Three bosons in a double well, in one dimension

Three bosons (ħ = m = 1) move in the continuum on the whole line, in the potential v(x) = −4 exp(−(x + 1.25)²) − 5 exp(−(x − 1.25)²). They have the Gaussian repulsion w(r) = 2 exp(−4r²). E is the lowest level, and E′ the second level.

Bounds, including those on v, orbital energies and Onsager's cost, are rounded outwards (lower ones down, upper ones up). Gaps come from the printed numbers.

Cutting the line at ±6 with Neumann conditions can only lower E, and v ≥ −0.001 outside. With one, two or three particles out there, their repulsion dropped and the rest bounded as below, the energy is at least −6.618 − 0.001 = −6.619, −3.662 − 2 × 0.001 = −3.664 or −3 × 0.001 = −0.003. So a lower bound for |x| < 6 holds on the whole line, up to −6.619.

Inside the cuts, orbitals 1 to 5 have energies of at least −3.662, −2.842, −1.511, −0.674, 0.001. Dropping w gives E ≥ −3 × 3.662 = −10.986.

Onsager: w is positive definite, so the three particles with countercharges 0.4 and 1 at −1.25 and 1.25 have energy ≥ 0, self-terms included. In place of their repulsion, v gains 0.4w(|x + 1.25|) + w(|x − 1.25|), at a cost of ½(3 + 0.4² + 1²)w(0) + 0.4w(2.5) ≤ 4.161. The new levels inside the cuts give E ≥ −3 × 2.628 − 4.161 = −12.045, worse than dropping w.

A preliminary trial state gives E ≤ −9.34. Bazley's inequality w ≥ P[P(w + c)⁻¹P]⁻¹P − c holds for any projection P and shift c > 0. If P keeps the orbital products with energy under the cutoff −9.34 + 3c, all others stay at or above −9.34, and a finite matrix gives the bound. Projected singly, the pairs in the orbitals (1,1,1), even or odd under exchange, would trade means for harmonic means:
pair | number | ⟨w⟩ | 1/⟨1/(w + 0.5)⟩ − 0.5
(1,1) even | 3 | 0.921 | 0.518
First order is about −10.986 + 3 × 0.921 ≈ −8.223. The cutoff −7.84 keeps seven states and gives −9.703. The best trial state's main configurations in the first eight orbitals have these uncertified weights.
orbitals | energy | in that matrix's lowest state | in the best trial state (hard-wall orbitals)
(1,1,2) | −2 × 3.662 − 2.842 = −10.166 | 0.7111 | 0.8376
(1,1,1) | −3 × 3.662 = −10.986 | 0.2846 | 0.1354
(1,1,3) | −2 × 3.662 − 1.511 = −8.835 | 0.0008 | 0.0035
(1,2,2) | −3.662 − 2 × 2.842 = −9.346 | 0.0008 | 0.0034
(2,3,3) | −2.842 − 2 × 1.511 = −5.864 | left out | 0.0028
(1,2,5) | −3.662 − 2.842 + 0.001 = −6.503 | left out | 0.0028
(1,3,3) | −3.662 − 2 × 1.511 = −6.684 | left out | 0.0020
all others | – | 0.0027 | 0.0125

Rayleigh–Ritz with walls at ±6 gives upper bounds, and gaps are relative to w's effect, 1.63.
c | cutoff | Neumann states | lower | upper | gap | time
0.5 | −7.84 | 7 | −9.71 | −9.26 | 28% | 90 ms
1 | −6.34 | 17 | −9.54 | −9.29 | 15% | 0.095 s
2 | −3.34 | 62 | −9.417 | −9.336 | 5.0% | 0.11 s
3 | −0.34 | 169 | −9.384 | −9.348 | 2.2% | 80 ms
7 | 11.66 | 1087 | −9.3588 | −9.3560 | 0.17% | 0.94 s
At the fixed cutoff −0.34, c = 0.15 gives −9.584, c = 1.5 gives −9.409, c = 3 gives −9.384 and c = 3.3 gives only the omitted states' −0.34 − 3 × 3.3 = −10.24. Altogether −9.3588 ≤ E ≤ −9.3560.

The same method encloses the other states.
state | bound without w (inside the cuts) | main orbitals and weight | lower | upper | minus E
second level | −10.166 | (1,2,2), 47% | −8.5580 | −8.5538 | [0.7980, 0.8050]
third level | −9.346 | (1,2,2), 49% | −8.4151 | −8.4108 | [0.9409, 0.9480]

Other repulsions give:
w | E | E′ − E
0.2 exp(−4r²) | [−10.71405, −10.71360] | [0.65668, 0.65733]
0.5 exp(−4r²) | [−10.3383, −10.3360] | [0.4487, 0.4522]
exp(−4r²) | [−9.8609, −9.8562] | [0.3452, 0.3560]
3 exp(−4r²) | [−8.992, −8.978] | [0.827, 0.854]